Weighted Anderson clusters for a spin-(2, 1, 1, ½) Heisenberg strip with four sites, one square and two pentagons per cell

Each cell n ∈ ℤ has spins aₙ, bₙ, cₙ and dₙ of lengths 2, 1, 1 and ½ (ħ = 1), and

H = Σₙ [−aₙ·bₙ + 0.75 (aₙ·dₙ + bₙ·aₙ₊₁ + cₙ·dₙ + dₙ·bₙ₊₁) − bₙ·cₙ].

Bound the ground-state energy per cell, e, by sharing each coupling among its copies in a finite cluster, equally and then optimally.

Gaps come from the printed, rounded bounds.

If the translates of K add up to H, then e is at least K's lowest level. All bounds are verified and rounded outwards. On the consecutive sites b₁, c₁, d₁, a₂, b₂, c₂, d₂ (written b₁…d₂), equal shares give

K = −a₂·b₂ + (3/4) (a₂·d₂ + b₁·a₂ + d₁·b₂) − (1/2) (b₁·c₁ + b₂·c₂) + (3/8) (c₁·d₁ + c₂·d₂).

The lowest sectors of K begin at −5.711 for total spin 0 (21 multiplets), −6.5812 for 1 (55), −6.545 for 2 (69) and −6.360 for 3 (61). So e ≥ −6.582.

The lowest multiplet has ⟨b₁·c₁⟩ = 0.954 and ⟨b₂·c₂⟩ = 0.944; ⟨c₁·d₁⟩ = 0.47 and ⟨c₂·d₂⟩ = −0.57. To first order, moving part of a positive coupling to a copy with a higher mean, or of a negative coupling to a copy with a lower mean, raises the level, though the joint optimum need not follow this for every copy. Optimizing and rounding gives

K = −a₂·b₂ + 0.75 a₂·d₂ − 0.9 b₁·c₁ − 0.1 b₂·c₂ + 0.75 b₁·a₂ + 0.6 c₁·d₁ + 0.15 c₂·d₂ + 0.75 d₁·b₂.

The lowest sectors of K begin at −6.181 for total spin 0, −6.401 for 1, −6.4474 for 2 and −6.193 for 3. So e ≥ −6.448. This cluster's −6.441 in the table below uses the shares before rounding.

Matrix-product states of bond dimension χ give e ≤ −5.632 (χ = 2), −5.881 (χ = 4), −5.930 (χ = 8), −5.950 (χ = 16), −5.957 (χ = 32) and −5.958 (χ = 48). For 7 of the 10 clusters tried, picked by their results, the table has the lower bound with equal shares, that level's total spin, and the bound with optimized shares. A gap is the distance to −5.958 as a fraction of |e| ≈ 5.958.

cluster | spins | states | equal shares | total spin | gap | optimized | gap | time
a₁…b₂ | 6 | 1350 | −6.096 | 3/2 | 2.3% | −6.096 | 2.3% | 0.03 s
b₁…d₂ | 7 | 1620 | −6.582 | 1 | 10% | −6.441 | 8.1% | 0.08 s
c₁…a₃ | 7 | 2700 | −6.880 | 2 | 15% | −6.862 | 15% | 0.06 s
d₁…b₃ | 7 | 2700 | −6.491 | 0 | 8.9% | −6.096 | 2.3% | 0.08 s
a₁…c₂ | 7 | 4050 | −6.117 | 3/2 | 2.7% | −6.094 | 2.3% | 0.1 s
a₁…d₂ | 8 | 8100 | −6.120 | 2 | 2.7% | −6.059 | 1.7% | 0.2 s
d₁…d₃ | 9 | 16200 | −6.430 | ½ | 7.9% | −6.059 | 1.7% | 0.7 s

So −6.059 ≤ e ≤ −5.958. The lower bound comes from the row d₁…d₃, whose shares are listed below. The cluster c₁…a₃, which cuts a₁·d₁, b₁·c₁, b₁·a₂ on the left and a₃·b₃, a₃·d₃, d₂·b₃ on the right, leaves an optimized gap of 0.904, which is 6.6 times the 0.136 of a₁…c₂, which cuts b₀·a₁, d₀·b₁ on the left and a₂·d₂, b₂·a₃, c₂·d₂ on the right.

On d₁…d₃, the rounded shares below, listed from left to right, prove e ≥ −6.059. At the optimum, some state of the lowest level gives all copies of a term one mean. The means are uncertified.

term | copies' means at equal shares | new shares | common mean at the optimum | trial state
aₙ·bₙ | 1.90, 1.94 | −0.49, −0.51 | 1.856 | 1.824
aₙ·dₙ | −1.32, −1.21 | 0.51, 0.24 | −1.228 | −1.244
bₙ·cₙ | 0.95, 0.99 | −0.96, −0.04 | 0.948 | 0.957
bₙ·aₙ₊₁ | −2.69 | 0.75 | −2.699 | −2.572
cₙ·dₙ | −0.66, −0.70 | 0.64, 0.11 | −0.636 | −0.683
dₙ·bₙ₊₁ | −0.61, 0.44 | 0, 0.75 | 0.224 | 0.263

With coupling J on aₙ·dₙ, bₙ·aₙ₊₁, cₙ·dₙ and dₙ·bₙ₊₁, the cluster b₁…d₂ has these rounded best shares. The upper bounds use χ ≤ 16.

J | equal-share bound | shares of bₙ·cₙ | cₙ·dₙ | e ≥ | e ≤
0.375 | −4.742 | −0.85, −0.15 | 0.3, 0.075 | −4.634 | −4.414
1.125 | −8.512 | −1, 0 | 0.8, 0.325 | −8.356 | −7.569
1.5 | −10.524 | −1, 0 | 1, 0.5 | −10.335 | −9.247
2.25 | −14.705 | −1, 0 | 1.5, 0.75 | −14.404 | −12.805